Shooting with a truncated series for a quadratic-plus-quartic potential in four dimensions

(a) A particle in four dimensions has H = −∇² + V with V = r⁴/4 + 2r² (ħ²/2m = 1). E₀ is its lowest energy. Enclose E₀ with a few terms of a Taylor series.
(b) As in (a), with V = 4r⁴ + 2r².

Bounds are rounded outwards (lower ones down, upper ones up). Gaps and percentages come from the rounded numbers as printed.

(a) The ground state has no node, so work among radial states. Here ∇²ψ = ψ″ + 3ψ′/r, with weight r³.

Solve (H − E)Pφ = 0 by a series P = Σcₙrⁿ with c₀ = 1, and cut it off, leaving (H − E)Pφ = Rφ. If P > 0 and R ≥ 0, Barta's inequality gives E₀ ≥ E. If R ≤ 0 up to a first zero of P, then Pφ cut off there is a trial state, and E₀ ≤ E.

With E = 61/10 and φ = e^(−r²), n(n + 2)cₙ = (4n − 61/10)cₙ₋₂ − 2cₙ₋₄ + (1/4)cₙ₋₆. So c₂ = (19/10)/8 = 19/80 and c₄ = (1881/800 − 2)/24 = 281/19200. Stopping there,
  P = 281r⁴/19200 + 19r²/80 + 1 > 0
  R = 281r⁸/76800 + 289r⁶/9600 + 7099r⁴/192000 ≥ 0
so E₀ ≥ 61/10 = 6.1.

With E = 19/3 and φ = e^(−r²), n(n + 2)cₙ = (4n − 19/3)cₙ₋₂ − 2cₙ₋₄ + (1/4)cₙ₋₆. So c₂ = (5/3)/8 = 5/24, c₄ = (145/72 − 2)/24 = 1/1728 and c₆ = (53/5184 − 5/12 + 1/4)/48 = −811/248832. Stopping there,
  P(4) = 1 + 10/3 + 4/27 − 3244/243 < 0
  −R = 811r¹⁰/995328 − 829r⁸/124416 + 24431r⁶/746496 = (811/995328)r⁶(r² − 4)² + r⁶(14699/746496 − r²/6912) ≥ 0 up to r = 4
so E₀ ≤ 19/3 < 6.334.

So 6.100 ≤ E₀ ≤ 6.334, a gap of 3.7% of the zero-point energy. Numerically (uncertified) E₀ ≈ 6.2661. On the same scale the lower bound misses it by 2.7%, and the upper by 1.1%.

(b) With E = 48/5 and φ = e^(−r²), n(n + 2)cₙ = (4n − 48/5)cₙ₋₂ − 2cₙ₋₄ + 4cₙ₋₆. So c₂ = (−8/5)/8 = −1/5, c₄ = (−32/25 − 2)/24 = −41/300 and c₆ = (−246/125 + 2/5 + 4)/48 = 19/375. Stopping there,
  P = 19r⁶/375 − 41r⁴/300 − r²/5 + 1 = (r² − 3)²(19r²/375 + 1/9) + 253r⁴/4500 + 4r²/375 > 0
  R = 76r¹⁰/375 − 81r⁸/125 + 2281r⁶/3750 = (76/375)r⁶(r² − 243/152)² + 51467r⁶/570000 ≥ 0
so E₀ ≥ 48/5 = 9.6.

With E = 31/3 and φ = e^(−3r²/2), n(n + 2)cₙ = (6n − 31/3)cₙ₋₂ − 7cₙ₋₄ + 4cₙ₋₆. So c₂ = (5/3)/8 = 5/24 and c₄ = (205/72 − 7)/24 = −299/1728. Stopping there,
  P(2) = 1 + 5/6 − 299/108 < 0
  −R = 299r⁸/432 − 3533r⁶/1728 + 9847r⁴/5184 = (299/432)r⁴(r² − 3/2)² + 55r⁶/1728 + 887r⁴/2592 ≥ 0 up to r = 2
so E₀ ≤ 31/3 < 10.34.

So 9.60 ≤ E₀ ≤ 10.34, a gap of 7.5% of the zero-point energy. Numerically (uncertified) E₀ ≈ 9.923. On the same scale the lower bound misses it by 3.3%, and the upper by 4.2%.